Weighted clusters for a compass–Heisenberg-type model on the frustrated bilayer triangular lattice, K = (1, 1, 1), J = 0.1

Spins 1/2 with Pauli matrices σ = (X, Y, Z) sit on the infinite frustrated bilayer triangular lattice. Its 2D cell has two sites (A1, A2), and A1(1,0) is A1 shifted by (1,0) cells. Each cell's 13 bonds form three symmetry classes:
class 1, K₁ = 1: x-bonds A1–A1(1,0), A1–A1(0,1), A1–A1(1,−1), A2–A2(1,0), A2–A2(0,1), A2–A2(1,−1) (in a layer, making separate nets)
class 2, K₂ = 1: y-bond A1–A2 (rungs, making dimers)
class 3, K₃ = 1: z-bonds A1–A2(1,0), A1–A2(−1,0), A1–A2(0,1), A1–A2(0,−1), A1–A2(1,−1), A1–A2(−1,1) (diagonals between the layers, making a connected net)
H = Σ K σᵞᵢσᵞⱼ + J Σ σᵢ·σⱼ counts each bond once, with J = 0.1. Here γ is the bond's own axis. Bound the ground-state energy per site, e.

Bounds are rounded outwards (lower ones down, upper ones up). Gaps and percentages come from the printed numbers.

Let k₁, k₂, k₃ be the means of ⟨σᵞσᵞ⟩ over each class and c₁, c₂, c₃ those of ⟨σ·σ⟩ over each class. Then e = 3k₁ + 0.5 k₂ + 3k₃ + 0.3 c₁ + 0.05 c₂ + 0.3 c₃. One bond is diagonal in Bell states, with levels −1.3, −0.9, 1.1, 1.1. Term by term, e ≥ −(13/2) × 1.3 = −8.4500.

Any state bounds e from above. These repeat a unit along the given cell vectors, perhaps with commuting or disjoint gates on top, so that interval arithmetic can evaluate them on the infinite lattice.
optimized unit | repeated by | e ≤
two unentangled spins | (1,0) (0,1) | −3.05 + 10⁻⁶
two spins with 13 commuting gates exp(−iθSᶻSᶻ), one a bond, in local axes | (1,0) (0,1) | −3.1837
one 16-site cluster | (3,−2) (1,2) | −3.1451
one 16-site cluster joined by four 4-site gates | (2,0) (2,−4) | −3.1690

For Anderson's cluster bound, spread one cell's total couplings, 6 for k₁, 1 for k₂, 6 for k₃, 0.6 for c₁, 0.1 for c₂ and 0.6 for c₃, over the matching terms in a cluster, to make an operator W. Averaged over its symmetry copies, ⟨W⟩ = 2e in the ground state, so e ≥ λ/2 for its lowest eigenvalue λ. The weights can be tuned, and other terms added with weights that cancel over equivalent places, since neither changes that average. These are six of 50 clusters tried with tuned weights, each the best trade-off of bound and simplicity in its size range, except III, picked as a weaker contrast:
I, a 5-site simplex: A1, A2, A1(1,0), A2(1,0), A2(0,1)
II, a 6-site simplex with one of its 18 neighbours: A1, A2, A1(1,0), A1(0,1), A2(1,0), A2(0,1), A1(−1,1)
III, A1 with seven of its 13 neighbours: A1, A2, A1(1,0), A1(−1,0), A1(0,1), A1(0,−1), A1(1,−1), A1(−1,1)
IV, a class-1 triangle with six of its 21 neighbours: A1, A1(1,0), A1(0,1), A2, A2(1,0), A2(0,1), A1(1,1), A1(1,−1), A1(−1,1)
V, A1 with ten of its 13 neighbours: A1, A1(−1,0), A2, A2(−1,0), A1(0,−1), A1(−1,1), A2(0,−1), A2(−1,1), A1(1,0), A1(0,1), A1(1,−1)
VI, a class-2 bond with its twelve neighbours: A1, A2, A1(1,0), A1(−1,0), A1(0,1), A1(0,−1), A2(1,0), A2(−1,0), A2(0,1), A2(0,−1), A1(1,−1), A1(−1,1), A2(1,−1), A2(−1,1)

The table has certified lower bounds on e, with the number of free weights in brackets. The gap is from a row's best bound to the best trial state's energy, relative to that energy's magnitude, 3.1837.
cluster | sites | bonds by class | equal weights | tuned weights | added pair terms | added four-site terms | gap | seconds
I | 5 | 4+2+4 | −3.5122 | −3.4899 (6) | −3.4537 (12) | −3.4489 (27) | 8.3% | 0.1
II | 7 | 8+3+8 | −3.3670 | −3.3204 (16) | −3.3022 (32) | not run | 3.7% | 0.4
III | 8 | 12+1+6 | −3.6764 | −3.4985 (2) | −3.4057 (4) | −3.4012 (7) | 6.8% | 0.6
IV | 9 | 12+3+12 | −3.3532 | −3.2726 (6) | −3.2568 (12) | −3.2472 (123) | 2.0% | 37
V | 11 | 17+4+15 | −3.3215 | −3.2327 (38) | −3.2182 (100) | not run | 1.1% | 52
VI | 14 | 24+7+24 | −3.2666 | −3.2181 (6) | −3.2141 (12) | not run | 0.95% | 17
On VI, tuned weights close 59% of the gap from −3.2666 and added pair terms 4.8%. The 7 sites of II beat the 8 of III by 0.099.

Number the sites of IV from 1 to 9. Each row's terms share its weight evenly.
for | terms | equal weight | mean in a ground state of that W | tuned weight
k₁ | 1–2, 1–3, 2–3 | 1.5 | −0.142 | 2.4
k₁ | 1–8, 1–9, 2–7, 2–8, 3–7, 3–9 | 3 | −0.185 | 2
k₁ | 4–5, 4–6, 5–6 | 1.5 | −0.102 | 1.6
k₂ | 1–4, 2–5, 3–6 | 1 | −0.136 | 1
k₃ | 1–5, 1–6, 2–4, 2–6, 3–4, 3–5 | 3 | −0.900 | 6.9
k₃ | 4–8, 4–9, 5–7, 5–8, 6–7, 6–9 | 3 | −0.932 | −0.9
c₁ | 1–2, 1–3, 2–3 | 0.15 | 0.914 | 0.2
c₁ | 1–8, 1–9, 2–7, 2–8, 3–7, 3–9 | 0.3 | 0.936 | −1.3
c₁ | 4–5, 4–6, 5–6 | 0.15 | 0.990 | 1.7
c₂ | 1–4, 2–5, 3–6 | 0.1 | −1.143 | 0.1
c₃ | 1–5, 1–6, 2–4, 2–6, 3–4, 3–5 | 0.3 | −0.983 | 0.5
c₃ | 4–8, 4–9, 5–7, 5–8, 6–7, 6–9 | 0.3 | −1.030 | 0.1
Equal weights let k₁ be −0.185 on 1–8 but −0.102 on the equivalent 4–5. Tuning gives these two terms the weights 0.33 and 0.53, and both means become −0.114 in a mixture of the tuned W's lowest states. With these rounded weights, interval Cholesky factorization proves W ≥ −6.5459, so e ≥ −3.2730. The table's −3.2726 comes from a separate certificate, with the weights tuned to seven decimals.

That optimum still tells apart operators that the lattice makes equivalent. Added terms equalize the set below, the best of up to four tried, using two of the six further free weights.
added terms | mean beforehand | weight
Y₁Y₂, Y₁Y₃, Y₂Y₃ | 0.151 | 4.1
Y₁Y₈, Y₂Y₇, Y₃Y₇, Y₂Y₈, Y₁Y₉, Y₃Y₉ | 0.143 | −1.8
Y₄Y₅, Y₄Y₆, Y₅Y₆ | 0.132 | −2.3
The twelve earlier weights are now 6.6, 0.8, −1.4, 1, 5.6, 0.4, −1.8, −0.3, 2.7, 0.1, 0.6, 0. With this rounding, W ≥ −6.5154, so e ≥ −3.2577, a gain of 0.0153. The table's −3.2568 comes from a separate certificate, with all twelve free weights tuned to seven decimals.

The best lower bound is the table's entry for VI with added pair terms, whose certificate isn't printed. So −3.2141 ≤ e ≤ −3.1837, which is 0.1337 to 0.1641 below the unentangled state's −3.05. Diagonalizing 16 sites with periods (3,−2) (1,2) gives an uncertified −3.1756, which the upper bound rules out for the infinite lattice.
uncertified mean | optimum of cluster VI | best trial state | difference × coefficient in e
k₁ | −0.0881 | −0.0617 | 0.0792
k₂ | −0.0990 | −0.0963 | 0.0014
k₃ | −0.9444 | −0.9629 | −0.0555
c₁ | 0.9482 | 0.9794 | 0.0094
c₂ | −1.1292 | −1.1516 | −0.0011
c₃ | −0.9833 | −0.9932 | −0.0030
The last column adds up to 0.0304, which is cluster VI's gap.

Retuning cluster V, without added terms, at other values of J gives these bounds, beside some of its uncertified means:
J | e ≥ | c₁ | c₂ | c₃
−0.5 | −3.3767 | 0.97 | −0.04 | 0.10
−0.3 | −3.1194 | 0.93 | −0.95 | −0.70
−0.1 | −3.1260 | 0.94 | −1.10 | −0.85
0.3 | −3.4241 | 0.91 | −1.03 | −1.10
0.5 | −3.6733 | 0.74 | −0.81 | −1.11
0.9 | −5.0269 | −0.70 | 0.97 | −0.72
Used as a trial state at another J, the original ground state has energy e + (3c₁ + 0.5 c₂ + 3c₃)(J − 0.1), which can't be below that row's bound. Since e ≤ −3.1837, J = 0.3 gives 3c₁ + 0.5 c₂ + 3c₃ ≥ (−3.4241 + 3.1837)/0.2 ≥ −1.202 and J = −0.1 gives 3c₁ + 0.5 c₂ + 3c₃ ≤ (−3.1260 + 3.1837)/(−0.2) ≤ −0.288.